Delsarte–Yudin bounds for 71 axes on ℝP² with the Coulomb repulsion 1/r

N = 71 undirected axes in ℝ³ act as classical particles. Two at an angle θ have the distance r = sin θ. The energy E sums 1/r over all 2485 pairs, and E₀ is its minimum.

Bounds are rounded outwards (lower ones down, upper ones up). Gaps come from the printed bounds, and shares of the gap are rounded so that they add up.

With t = cos²θ, a pair has f(t) = 1/(1 − t)^(1/2). The zonal polynomials of ℝP² are P₁ = (3t − 1)/2, P₂ = (35t² − 30t + 3)/8, P₃ = (231t³ − 315t² + 105t − 5)/16, P₄ = (6435t⁴ − 12012t³ + 6930t² − 1260t + 35)/128, P₅ = (46189t⁵ − 109395t⁴ + 90090t³ − 30030t² + 3465t − 63)/256, … By the addition theorem, each structure factor S_k = 1 + (2/71) Σ_pairs P_k(t) is a sum of squares. For h = Σ c_k P_k,
E = 2520.5 c₀ − 35.5 h(1) + Σ_pairs (f − h) + 35.5 Σ_(k≥1) c_k S_k,
so E₀ ≥ 2520.5 c₀ − 35.5 h(1) if h ≤ f and c₁, c₂, … ≥ 0.

Where should h touch f? The uniform moments are ⟨t^j⟩ = 1/3, 1/5, 1/7, 1/9, 1/11, 1/13, 1/15, 1/17, 1/19, … If S₁ to S_m vanished, a particle's 70 partners would have Σ t^j = 71⟨t^j⟩ − 1 = 68/3, 66/5, 64/7, 62/9, 60/11, 58/13, 56/15, 54/17, 52/19, … up to j = m. Rule m, the Gauss or Radau quadrature for these sums, puts w partners at each root t of a polynomial. As f's derivatives are nonnegative, its Hermite interpolant there is an h ≤ f. Each has c_k ≥ 0, and proves E₀ ≥ 35.5 Σ w f. The last column is the rule's own 1 + Σ w P_(m+1)(t), which no real configuration can make negative. The table skips some m, and its entries are calculated from the unrounded t and w.
m | polynomial | t (w) | f(t) | lower bound | S_(m+1)
1 | 105t − 34 | 0.324 (70) | 1.216 | 3021 | −26
2 | t(170t − 99) | 0 (31.08), 0.582 (38.92) | 1.000, 1.547 | 3241 | −21
3 | 2275t² − 1890t + 183 | 0.112 (45.56), 0.719 (24.44) | 1.061, 1.886 | 3352 | −18
4 | t(3843t² − 4130t + 855) | 0 (19.84), 0.280 (33.4), 0.795 (16.75) | 1.000, 1.178, 2.207 | 3414.6 | −15
7 | 276705t⁴ − 492492t³ + 270270t² − 46620t + 1225 | 0.032 (25.04), 0.261 (21.69), 0.602 (15.52), 0.885 (7.75) | 1.016, 1.163, 1.585, 2.943 | 3482.81 | −9.2
8 | t(425425t⁴ − 849420t³ + 558558t² − 133980t + 8505) | 0 (11.29), 0.098 (21.38), 0.350 (17.93), 0.655 (12.71), 0.895 (6.69) | 1.000, 1.053, 1.240, 1.701, 3.080 | 3488.47 | −6.6
9 | 600457t⁵ − 1312740t⁴ + 990990t³ − 300300t² + 31185t − 504 | 0.020 (19.76), 0.167 (18.13), 0.415 (15.05), 0.685 (10.9), 0.899 (6.15) | 1.010, 1.096, 1.307, 1.783, 3.152 | 3490.67 | −2.6
10 | degree 6 | 0 (8.07), 0.052 (16.25), 0.206 (15.67), 0.439 (13.66), 0.694 (10.32), 0.900 (6.03) | 1.000, 1.027, 1.123, 1.335, 1.807, 3.167 | 3491.03 | 5.7
At m = 11, the rule has a root outside (0, 1). Rule 10 has S₁₂ = 9.4, S₁₃ = −8.6, S₁₄ = 2.8, S₁₅ = −0.83, S₁₆ = 0.93.

For an explicit h of degree 4, round the nodes to 0, 0.3, 0.3, 0.8, 0.8 (doubled where h is tangent). Calculated unrounded and shown to 4 decimals, f's divided differences are
order 0: 1, 1.1952, 1.1952, 2.2361, 2.2361
order 1: 0.6508, 0.8537, 2.0817, 5.5902
order 2: 0.6766, 2.4559, 7.017
order 3: 2.2241, 9.1222
order 4: 8.6226
h = 1 + 0.6508t + 0.6766t(t − 0.3) + 2.2241t(t − 0.3)² + 8.6226t(t − 0.3)²(t − 0.8)
= 1 + 0.0271t + 4.257t² − 9.8474t³ + 8.6226t⁴
= 1.4117 + 1.2452 P₁ + 0.798 P₂ + 0.4328 P₃ + 0.1715 P₄.
Here f − h = t(t − 0.3)²(t − 0.8)² f⁽⁵⁾(ξ)/120 ≥ 0, h(1) = 4.0592 and E₀ ≥ 3414.

Rule 10 violates S₁₃ ≥ 0. Linear programs go further, with h ≤ f proved in interval arithmetic.
degree | k > 10 held at S_k ≈ 0 | nearest shells t (w) with w ≥ 0.01, uncertified | lower bound | next S_k ≤ −0.002 (k ≤ 30) | seconds
13 | 13 | 0.447 (12.92), 0.695 (10.17), 0.9 (6.02) | 3491.08 | S₁₄ = −7.3 | 0.08
14 | 13, 14 | 0.471 (10.19), 0.698 (9.86), 0.901 (5.99) | 3491.14 | S₁₅ = −6.2 | 0.07
15 | 13, 14, 15 | 0.532 (5.27), 0.703 (9.22), 0.901 (5.96) | 3491.203 | S₁₆ = −5.1 | 0.08
16 | 13, 14, 15, 16 | 0.597 (4.32), 0.712 (7.94), 0.901 (5.92) | 3491.256 | S₁₇ = −3.8 | 0.05
30 | 13, 14, 15, 16, 17, 18, 21, 24, 25, 26, 27, 28 | 0.648 (6.06), 0.728 (5.18), 0.901 (5.88) | 3491.302 | – | 0.1

The best of 1000 numerical descents has, numerically, the point group D2h and 22 kinds of site, with t from 0 to 0.918. Its verified energy gives 3491.302 ≤ E₀ ≤ 3492.160. Random positions average 3903.4, so the correlation energy (the amount that the upper bound saves) is 411.2. Relative to the correlation energy, the gap is 115% at degree 1, 61% at 2, 34% at 3, 19% at 4, 2.3% at 7, 0.90% at 8, 0.36% at 9, 0.27% at 10, 0.26% at 13, 0.25% at 14, 0.23% at 15, 0.22% at 16 and 0.21% at 30.

Of the remaining gap of 0.858, Σ (f − h) supplies 35.9% (all shares are uncertified, and from unrounded values). Here the trial's pairs are assigned to the relaxed optimum's nearest shell in t, for the first 7 of 12:
r | partners, relaxed | partners, trial | share of gap
0.314 | 5.88 | 6.17 | 35.1%
0.522 | 5.18 | 5.01 | 0.4%
0.593 | 6.06 | 6.08 | 0.3%
0.742 | 8.62 | 6.82 | 0.1%
0.781 | 2.20 | 4.87 | under 0.1%
0.814 | 4.79 | 4.06 | under 0.1%
0.895 | 7.45 | 6.76 | under 0.1%
The S_k supply 64.1%, with 15.5% from those that the next table leaves out. Forbidding P_k at degree 30 adds the last column to the relative gap. A 0 means zero within the solvers' tolerance.
k | c_k | relaxed S_k | trial S_k | share of gap | loss
1 | 1.51 | 0 | 2.2×10⁻⁷ | under 0.1% | 217%
2 | 1.20 | 0 | 0.00032 | 1.6% | 98%
8 | 0.0732 | 0 | 0.011 | 3.2% | 1.7%
9 | 0.0284 | 0 | 0.19 | 22.9% | 0.58%
10 | 0.00698 | 0 | 0.63 | 18.3% | 0.038%
11 | 0 | 8.4 | 7.0 | 0% | 0
12 | 0 | 1.0 | 0.95 | 0% | 0
13 | 0.00185 | 0 | 0.34 | 2.6% | 0.034%

No slack term can exceed the gap, so a ground state has every r ≥ 0.16 (by interval bounds on the last f − h; the trial's least is 0.286) and S₁ ≤ 0.858/(35.5c₁) ≤ 0.017.